Delsarte–Yudin bounds for 37 particles on a circle with the flat-topped repulsion exp(−(r/1.5)⁸)

N = 37 classical particles lie on the unit circle in ℝ², and r is the chord between two. The energy E sums exp(−(r/1.5)⁸) over all 666 pairs, and E₀ is its minimum. Particles may coincide.

Bounds are rounded outwards (lower ones down, upper ones up). Gaps and the slack on the trial come from the printed bounds.

Write exp(−(r/1.5)⁸) as f(t), with t = x·y = 1 − r²/2. For a pair at the angle θ put P_k(t) = cos kθ. By the addition theorem, each structure factor S_k = 1 + (2/37) Σ_pairs P_k(t) is a sum of squares. For h = Σ c_k P_k,
E = 684.5 c₀ − 18.5 h(1) + Σ_pairs (f − h) + 18.5 Σ_(k≥1) c_k S_k,
so E₀ ≥ 684.5 c₀ − 18.5 h(1) if h ≤ f and c₁, c₂, … ≥ 0. Numerically f = 0.506 + 0.609 P₁ − 0.0116 P₂ − 0.142 P₃ + 0.00858 P₄ + 0.0419 P₅ − 0.00530 P₆ + … The negative P₂ term rules out h = f.

Linear programs find h, and interval arithmetic proves h ≤ f. The dual optimum (uncertified) gives a particle w partners at each contact point t, and its first negative S_k shows the least degree worth trying next.
degree | t (w) with w ≥ 0.01 | f(t) | lower bound | next S_k ≤ −0.002 (k ≤ 37) | seconds
1 | −0.391 (26.6), 1 (9.4) | 0.097, 1 | 221.44 | S₂ = −8.1 | 0.03
2 | −0.5 (24.7), 1 (11.3) | 0.042, 1 | 229.017 | – | 0.04

The best of 300 descents puts the particles on 3 sites, to within r = 0.02: 1 site holding 13 and 2 sites holding 12. Pairs of sites lie at t = −0.504 (×2), −0.492 (×1). Its S_k start 0.022, 0.038, 37, 0.011, 0.057, 37. Its verified energy gives 229.017 ≤ E₀ ≤ 229.321. Random positions average 337.3, so the correlation energy (the amount that the upper bound saves) is 108.0. Relative to the correlation energy, the gap is 7.3% at degree 1 and 0.28% at 2.

A short certificate is exactly
h = 0.36159 + 0.5447 P₁ + 0.0937 P₂,
with h ≤ f proved on 14 subintervals. It has h(1) = 0.99999 against f(1) = 1, so E₀ ≥ 229.008. Its slack on the trial is 0.313. From unrounded values, the S_k supply 93.2% of that, including S₁ (72.2%) and S₂ (21.0%). The table shares out the rest, assigning the trial's pairs to the nearest local minimum of f − h.
t | P₁, P₂ | f | h | pairs | share of slack
−0.5 | −0.5, −0.5 | 0.04240 | 0.04239 | 456 | 6.1%
1 | 1, 1 | 1.00000 | 0.99999 | 210 | 0.7%

The same h gives E₀ ≥ 0.180795N² − 0.499995N for every N.
N | lower | trial's sites × occupancy | upper
35 | 203.974 | 2×12 + 1×11 | 204.284
36 | 216.31050 | 3×12 | 216.31888
37 | 229.008 | 1×13 + 2×12 | 229.321
38 | 242.068 | 2×13 + 1×12 | 242.380
39 | 255.48939 | 3×13 | 255.49924

Must particles come close? If all pairs have r ≥ r₀, h ≤ f is only needed there, and degree 37 gives E ≥ 229.176 for r₀ = 0.02 and E ≥ 230.98 for r₀ = 0.05. The last exceeds the upper bound, so every ground state has a pair with r < 0.05.